Free energy of a spin-1/2 Heisenberg cluster of seven sites

Quantum spins a, b, c, d, e, f, g of size 1/2 have H = ΣJ S·S′ = −(a·b + b·d + b·e + f·g) + a·c + b·c + c·d + c·e + c·f. With ħ and Boltzmann's constant 1, bound F = −T ln Z at T = 1.

Bounds are rounded outwards (lower ones down, upper ones up), and the gaps between them come from the printed numbers.

There are 2⁷ = 128 states. With X = S(S + 1) = 3/4, the means mₙ of Hⁿ over them are m₁ = 0, m₂ = ΣJ²XX′/3 = (4×(3/4)² + 5×(3/4)²)/3 = 27/16 and, with three triangles, abc, bcd and bce, m₃ = (2/3)ΣΠ(JX) − ΣJ³XX′/6 = (2/3)(−3×27/64) − (9/16)/6 = −15/16. Exact integer traces give the next ones as 1941/256, −945/128, 179919/4096, −217329/4096.

Adding angular momenta, −b·(a + d + e) ≥ −3/4, c·(a + b + d + e + f) ≥ −7/4 and −f·g ≥ −1/4, so H ≥ −11/4. Likewise −b·(a + d + e) ≤ 5/4, c·(a + b + d + e + f) ≤ 5/4 and −f·g ≤ 3/4, so H ≤ 13/4.

Z/128 is the mean over the spectrum of φ(x) = exp(−x), whose derivatives alternate in sign. A Gauss, Radau or Lobatto rule replaces the spectrum by a few weighted nodes with the same first K moments. It fixes none, one or both of those two ends as nodes, and the others are the roots of an orthogonal polynomial. By Hermite's remainder it overestimates Z if it has a node at −11/4, and otherwise underestimates it.
K = 2: Radau gives (27/148) φ(−11/4) + (121/148) φ(27/44) ≈ 2.8537 + 0.4426, so F ≥ −6.045.
   Radau gives (169/196) φ(−27/52) + (27/196) φ(13/4) ≈ 1.449 + 0.005, so F ≤ −5.226.
K = 3: Lobatto gives (769/5560) φ(−11/4) + 0.8056 φ(57/232) + (313/5576) φ(13/4) ≈ 2.164 + 0.630 + 0.002, so F ≥ −5.881.
   Gauss, from the roots of 144x² + 80x − 243, gives 0.39545 φ(−1.6062) + 0.60455 φ(1.051) ≈ 1.971 + 0.211, so F ≤ −5.632.
K = 4: Radau, from the roots of 5008x² − 5128x − 3597, gives (809/8063) φ(−11/4) + 0.5431 φ(−0.4782) + 0.3566 φ(1.502) ≈ 1.570 + 0.876 + 0.079, so F ≥ −5.779.
   Radau, from the roots of 12304x² + 16184x − 15909, gives 0.27843 φ(−1.9713) + 0.6924 φ(0.6559) + 0.02913 φ(13/4) ≈ 1.999 + 0.359 + 0.001, so F ≤ −5.710.
K = 5: Lobatto, from the roots of 29008x² − 4696x − 26979, gives 0.08648 φ(−11/4) + 0.3903 φ(−0.8868) + 0.5073 φ(1.049) + 0.01596 φ(13/4) ≈ 1.353 + 0.947 + 0.178 + 0.001, so F ≥ −5.760.
   Gauss, from the roots of x³ + 0.3770x² − 4.284x + 0.3013, gives 0.18506 φ(−2.298) + 0.60838 φ(0.07086) + 0.20656 φ(1.850) ≈ 1.842 + 0.567 + 0.032, so F ≤ −5.744.
K = 6: Radau, from the roots of x³ − 1.0975x² − 2.7738x + 1.3603, gives 0.07107 φ(−11/4) + 0.2250 φ(−1.454) + 0.5777 φ(0.4440) + 0.1262 φ(2.107) ≈ 1.112 + 0.963 + 0.371 + 0.015, so F ≥ −5.753.
   Radau, from the roots of x³ + 1.237x² − 3.152x − 0.8113, gives 0.15602 φ(−2.407) + 0.50401 φ(−0.2393) + 0.33063 φ(1.409) + 0.0093401 φ(13/4) ≈ 1.732 + 0.640 + 0.081 + 0.0004, so F ≤ −5.749.

Twenty traces took <0.01 s. Gaps are relative to −T ln 128 − F, which is 0.899 at the last row's midpoint.
K | F ≥ | F ≤ | gap
6 | −5.7524 | −5.7494 | 0.33%
7 | −5.75151 | −5.75099 | 0.058%
8 | −5.751292 | −5.751210 | 0.0091%
9 | −5.7512737 | −5.7512641 | 0.0011%
10 | −5.7512673 | −5.7512662 | 0.00012%
11 | −5.75126695 | −5.75126683 | 1.3×10⁻⁵%
For the lower bound at K = 6, the bond-by-bond floor −19/4 gives −5.7584, and the floor −2.74 from a certified diagonalization gives −5.7524.

The susceptibility has χT = tr M²e^(−H/T)/Z, with M = ΣSᶻ. The same rules bound that trace, on the spectrum weighted by M², and it is divided by the opposite bound on Z. The mean of M² over all states is ΣX/3 = 7/4, that of M²H is (2/9)ΣJXX′ = 1/8, and higher powers of H give 177/64, −275/128, 14203/1024, −39279/2048. With K = 12:
T | F ≥ | F ≤ | χT ≥ | χT ≤
4 | −19.628 | −19.627 | 1.716 | 1.717
2 | −10.156 | −10.155 | 1.692 | 1.693
1 | −5.752 | −5.751 | 1.738 | 1.739
1/2 | −3.951 | −3.950 | 2.045 | 2.046
1/4 | −3.260 | −3.259 | 2.44 | 2.46